An acceptor in a cubic valence band under uniaxial strain

The Luttinger parameters are γ₁ = 1, γ₂ = 0.1 and γ₃ = 0.35. With spin-3/2 matrices J, in effective atomic units, H = 0.625p² − 0.1Σ_a p_a²J_a² − 0.35Σ_(a<b) p_ap_b(J_aJ_b + J_bJ_a) + 0.25J_z² − 1/r. Enclose E, the lowest level with F_z = L_z + J_z ≡ 1/2 mod 4 and odd parity, in the 3D continuum.

Bounds, including intermediate ones, are rounded outwards (lower ones down, upper ones up). Gaps and percentages come from the printed numbers.

The bands' inverse masses are 0.8 and 1.2 along [001], and 0.3 and 1.7 along [111]. At p = 0 the states J_z = 3/2, 1/2, −1/2, −3/2 have energies 0.5625, 0.0625, 0.0625 and 0.5625, so the lowest edge is E₀ = 0.0625. The kinetic energy is ½p·Gp for a 12×12 matrix G, whose symmetric choice has eigenvalues −0.08681 (×4), 1.037 (×4), 1.85 (×2) and 2.25 (×2). The momenta commute, so −0.38iε_abc J_c + 0.33iε_abc J_c³ can be added to G_ab for free, which makes them 0.2957 (×4), 0.3080 (×4), 1.80125 (×2) and 2.99125 (×2).

The kinetic energy is at least 0.1475p², and the sector's lowest Coulomb level has n = 2, so E ≥ −1/(2·0.295·2²) + 0.0625 ≥ −0.3613. From above, the trial function r e^(−λr) with nℓ, m, spin = 2p, 1, −1/2 has ⟨H⟩ = 0.48λ² − 0.5λ + 0.0625, and λ = 0.52 gives E ≤ −0.0677.

To prove E ≥ ε, show that H − ε has no negative eigenvalue. For a share t of the kinetic energy, write H − ε = [t(p² + λ²)/2 − 1/r] + W. The bracket is diagonal in the Sturmians, which are Coulomb functions with the common exponent λ and ⟨1/r⟩ = 1. Its entries are tλn − 1, with n = radial nodes + ℓ + 1, so only the first few are negative. W is a sum of squares ‖Xψ‖². Projecting each Xψ on a few Sturmians can only lower it, and leaves a finite matrix (Bazley–Fox).

Now every square is projected on n ≤ N + 1 and ℓ ≤ max ℓ + 1. The upper bound is Rayleigh–Ritz's on n ≤ N, with its own λ, and both are checked in interval arithmetic.
N | max ℓ | functions | λ | t | lower | upper | gap/binding | seconds, given λ
2 | 1 | 3 | 1.3 | 0.28 | −0.183 | −0.072 | 0.69 | 0.1
3 | 2 | 6 | 1.1 | 0.29 | −0.119 | −0.078 | 0.26 | 0.1
4 | 3 | 16 | 1.1 | 0.27 | −0.1041 | −0.0925 | 0.073 | 0.2
6 | 5 | 47 | 1.1 | 0.26 | −0.0987 | −0.09659 | 0.013 | 0.2
8 | 6 | 89 | 1.5 | 0.14 | −0.09751 | −0.09700 | 0.0032 | 0.2
11 | 7 | 212 | 1.5 | 0.14 | −0.097288 | −0.097214 | 4.6e-4 | 0.4
15 | 8 | 356 | 2 | 0.079 | −0.097253 | −0.097229 | 1.5e-4 | 0.9
19 | 9 | 690 | 2 | 0.079 | −0.0972411 | −0.0972381 | 1.9e-5 | 3
The binding energy obeys 0.1597381 ≤ E₀ − E ≤ 0.1597411, and relative gaps use its lower end. The earlier lower bound falls short of the best upper one by 165% (G's least eigenvalue).

At N = 11 and ε = −0.097288, W = ½p·(G − 0.14)p + diag(0.502288, 0.002288, 0.002288, 0.502288).

Keeping only the lowest angular momenta, at N = 11 and the same λ, with t searched afresh:
max ℓ | its weight in ψ at N = 19 (uncertified) | lower | upper
1 | 0.9729 | −0.192 | −0.079
3 | 0.0253 | −0.0993 | −0.0960
5 | 0.0017 | −0.09746 | −0.09711

The best Ritz function's moments (uncertified), with the first trial's in brackets, are ⟨1/r⟩ ≈ 0.383 (0.260), ⟨r⟩ ≈ 3.47 (4.81), ⟨p²⟩ ≈ 0.635 (0.270), ⟨J_z⟩ ≈ −0.350 (−0.500) and ⟨J_z²⟩ ≈ 0.377 (0.250).

Other levels, bounded the same way:
sector | level | lower | upper | level − E ≥ | ≤
F_z ≡ 3/2 mod 4, even | 1 | −0.2587 | −0.2569 | −0.1615 | −0.1596
F_z ≡ 1/2 mod 4, even | 1 | −0.59908 | −0.59845 | −0.50185 | −0.50120
F_z ≡ 3/2 mod 4, odd | 1 | −0.09857 | −0.09854 | −0.00134 | −0.00129

Varying the coefficient of J_z²:
coefficient of J_z² | E₀ | binding at least | at most
0 | 0 | 0.27357 | 0.27366
0.125 | 0.03125 | 0.18914 | 0.18920
0.25 | 0.0625 | 0.15973 | 0.15975
0.5 | 0.125 | 0.14447 | 0.14449
1 | 0.25 | 0.13744 | 0.13745